Moment hierarchy for the spin-1/2 Heisenberg model on the star lattice, J = (1, 1)

Spins 1/2 sit on the infinite star lattice (3.12²). Its 2D cell has six sites (A1 to A6), and A6(0,−1) is A6 shifted by (0,−1) cells. Each cell's nine bonds form two symmetry classes:
class 1, J₁ = 1: A1–A2, A1–A3, A2–A3, A4–A5, A4–A6, A5–A6 (making triangles)
class 2, J₂ = 1: A1–A6(0,−1), A2–A4, A3–A5(−1,0) (making dimers)
H = Σ J Sᵢ·Sⱼ counts each bond once, with ħ = 1. Bound the ground-state energy per site, e.

Bounds and proved ranges are rounded outwards (lower ends down, upper ends up), and a tiny safety margin can shift even round values. Gaps and percentages come from the printed numbers.

Let c₁, c₂ be the means of ⟨S·S⟩ over each class. Then e = c₁ + 0.5 c₂. Squares give a first bound. Their four-spin terms cancel by S×S = iS, and an unbonded pair is given its extreme S·S.
Let S be A1's spin, and L₁ the sum over A2, A3 and L₂ the spin of A6(0,−1). For U = −2S − 0.43 L₁ − 0.47 L₂ + iS×(0.83 L₁ + L₂) and V = 1.01 + S·(0.83 L₁ + L₂),
  0 ≤ U†·U + V² = 4.0201 + 5.3139 S·L₁ + 5.96 S·L₂ + 0.701575 L₁² + 1.6492 L₁·L₂ + 0.9709 L₂².
On average S·L₁ = 2c₁, S·L₂ = c₂, L₁² = 1.5 + 2c₁, L₁·L₂ ≤ 0.5 and L₂² = 0.75, so 12.03095 c₁ + 5.96 c₂ ≥ −530019/80000.
Multiplying by 0.08312 gives e ≥ −0.55069 + R, with the remainder R = −0.00002 c₁ + 0.00461 c₂ (rounded away from zero). Since c₁ ≤ 1/4 and c₂ ≥ −3/4, R ≥ −0.00347. So e ≥ −0.5542.

Any state bounds e from above. These repeat a unit along the given cell vectors, perhaps with commuting or disjoint gates on top, so that interval arithmetic can evaluate them on the infinite lattice.
optimized unit | repeated by | e ≤
six unentangled spins | (1,0) (0,1) | −0.25 + 10⁻⁶
six spins with 9 commuting gates exp(−iθSᶻSᶻ), one a bond, in local axes | (1,0) (0,1) | −0.4011
two 12-site clusters | (2,−2) (1,1) | −0.3980
two 12-site clusters joined by six 4-site gates | (2,0) (0,2) | −0.4445

The matrix ⟨P†Q⟩ over any list of operators is positive semidefinite in every state. A ground state averaged over symmetries keeps its energy, so entries can be equated under translations and 12 point operations, and many vanish or coincide by spin symmetries and time reversal. Optimizing over the remaining entries, or moments, is a semidefinite program, whose dual certificate is verified in interval arithmetic. The list is centred on A1, with 1 included, and reach is the sum of an operator's sites' distances from the centre, in bonds. For example, with A1, A2, A6(0,−1) as sites 0 to 2, the matrix's real part, summed over components, includes
P \ Q | S₀ | S₁ | S₂ | iS₀×S₁ | iS₀×S₂
S₀ | 3/4 | c₁ | c₂ | −c₁ | −c₂
S₁ | c₁ | 3/4 | ⟨S₁·S₂⟩ | c₁ | 0
S₂ | c₂ | ⟨S₁·S₂⟩ | 3/4 | 0 | c₂
iS₀×S₁ | −c₁ | c₁ | 0 | 3/8 − (1/2)c₁ | (1/2)⟨S₁·S₂⟩
iS₀×S₂ | −c₂ | 0 | c₂ | (1/2)⟨S₁·S₂⟩ | 3/8 − (1/2)c₂

rung | operators added (how many) | moments | e ≥ | relative gap to −0.4445 | uncertified c₁, c₂ | seconds
1 | Sᵢ to reach 1 (4) | 3 | −0.7501 | 69% | −0.38, −0.75 | <0.1
2 | Sᵢ to reach 8 (81) | 99 | −0.7501 | 69% | −0.38, −0.75 | <0.1
3 | Sᵢ·Sⱼ on bonds to reach 14 (85) | 242 | −0.5824 | 31% | −0.25, −0.66 | 0.2
4 | Sᵢ×Sⱼ on bonds to reach 14 (85) | 525 | −0.4848 | 9.1% | −0.24, −0.50 | 0.7
5 | rank-2 SᵢSⱼ on bonds to reach 14 (85) | 525 | −0.4848 | 9.1% | −0.24, −0.50 | 1
6 | products of spins two steps apart to reach 5 (48) | 981 | −0.4820 | 8.4% | −0.21, −0.55 | 2
7 | three-spin products to reach 5 (40) | 1372 | −0.4693 | 5.6% | −0.18, −0.57 | 3
8 | Sᵢ·Sⱼ on bonds to reach 16 (110); Sᵢ×Sⱼ on bonds to reach 16 (110); rank-2 SᵢSⱼ on bonds to reach 16 (110); products of spins two steps apart to reach 14 (354); three-spin products to reach 15 (280) | 5474 | −0.4685 | 5.4% | −0.18, −0.58 | 92
Rank 2 is the symmetric traceless part of the tensor product, and pairs two steps apart get all three products. Three-spin products live on connected triples, as Sᵢ(Sⱼ·Sₖ) and Sᵢ·(Sⱼ×Sₖ). The levels of a two-arm star require c₁ + c₂ ≥ −1, but rungs 1 and 2 have −1.13 and −1.13. Rung 3 has −0.91.

Starting from rung 7's −0.4693, each group of operators is either dropped or extended by one shell, and the extensions' gains were used to choose rung 8:
operators | e ≥ if dropped | next reach (how many) | moments | e ≥ if extended
Sᵢ | −0.4725 | not run | – | –
Sᵢ·Sⱼ on bonds | −0.4694 | 15 (104) | 1431 | −0.4693
Sᵢ×Sⱼ on bonds | −0.4741 | 15 (104) | 1489 | −0.4691
rank-2 SᵢSⱼ on bonds | −0.4693 | 15 (104) | 1548 | −0.4693
products of spins two steps apart | −0.4696 | 6 (72) | 1516 | −0.4693
three-spin products | −0.4820 | 6 (64) | 1605 | −0.4691
Dropping three-spin products costs most, 0.0127 or 51% of that rung's gap. Adding Sᵢ·Sⱼ on bonds gained 0.1677 at first, but only 0.0001 of that is lost by dropping them now.

Rung 8 raises the −0.5542 worked out above to −0.4685, with a separate certificate that isn't printed. So −0.4685 ≤ e ≤ −0.4445, which is 0.1945 to 0.2185 below the unentangled state's −0.25. Diagonalizing 18 sites with periods (1,1) (1,−2) gives an uncertified −0.4687, which the lower bound rules out for the infinite lattice. Minimizing and maximizing a mean under rung 7 and e ≤ −0.4445 bounds it too.
symmetry-averaged mean | rung 8, uncertified | best trial state | proved range
c₁ | −0.180 | −0.142 | −0.242 to −0.091
c₂ | −0.576 | −0.605 | −0.706 to −0.405
S·S on A1–A4 (2 steps) | 0.106 | not run | 0.046 to 0.133
S·S on A1–A5 (3 steps) | −0.034 | not run | −0.267 to 0.193
S·S on A1–A2(0,−1) (3 steps) | −0.119 | not run | −0.193 to 0.056
S·S on A1–A2(−1,0) (4 steps) | 0.039 | not run | −0.148 to 0.240
S·S on A1–A1(0,1) (4 steps) | 0.034 | not run | not run

At other values of J₂, rung 7 and a state with commuting gates, its repeating unit and angles chosen afresh for each row, give these bounds, beside the rung's uncertified means:
J₂ | e ≥ | e ≤ | relative gap | c₁ | c₂ | S·S on A1–A4
0.25 | −0.2937 | −0.2678 | 9.7% | −0.25 | −0.37 | 0.07
0.5 | −0.3436 | −0.3124 | 10% | −0.24 | −0.43 | 0.09
0.75 | −0.4019 | −0.3462 | 16% | −0.21 | −0.50 | 0.10
1.25 | −0.5446 | −0.4752 | 15% | −0.15 | −0.63 | 0.10
1.5 | −0.6256 | −0.5624 | 11% | −0.13 | −0.66 | 0.09
2 | −0.7971 | −0.7499 | 6.3% | −0.09 | −0.70 | 0.08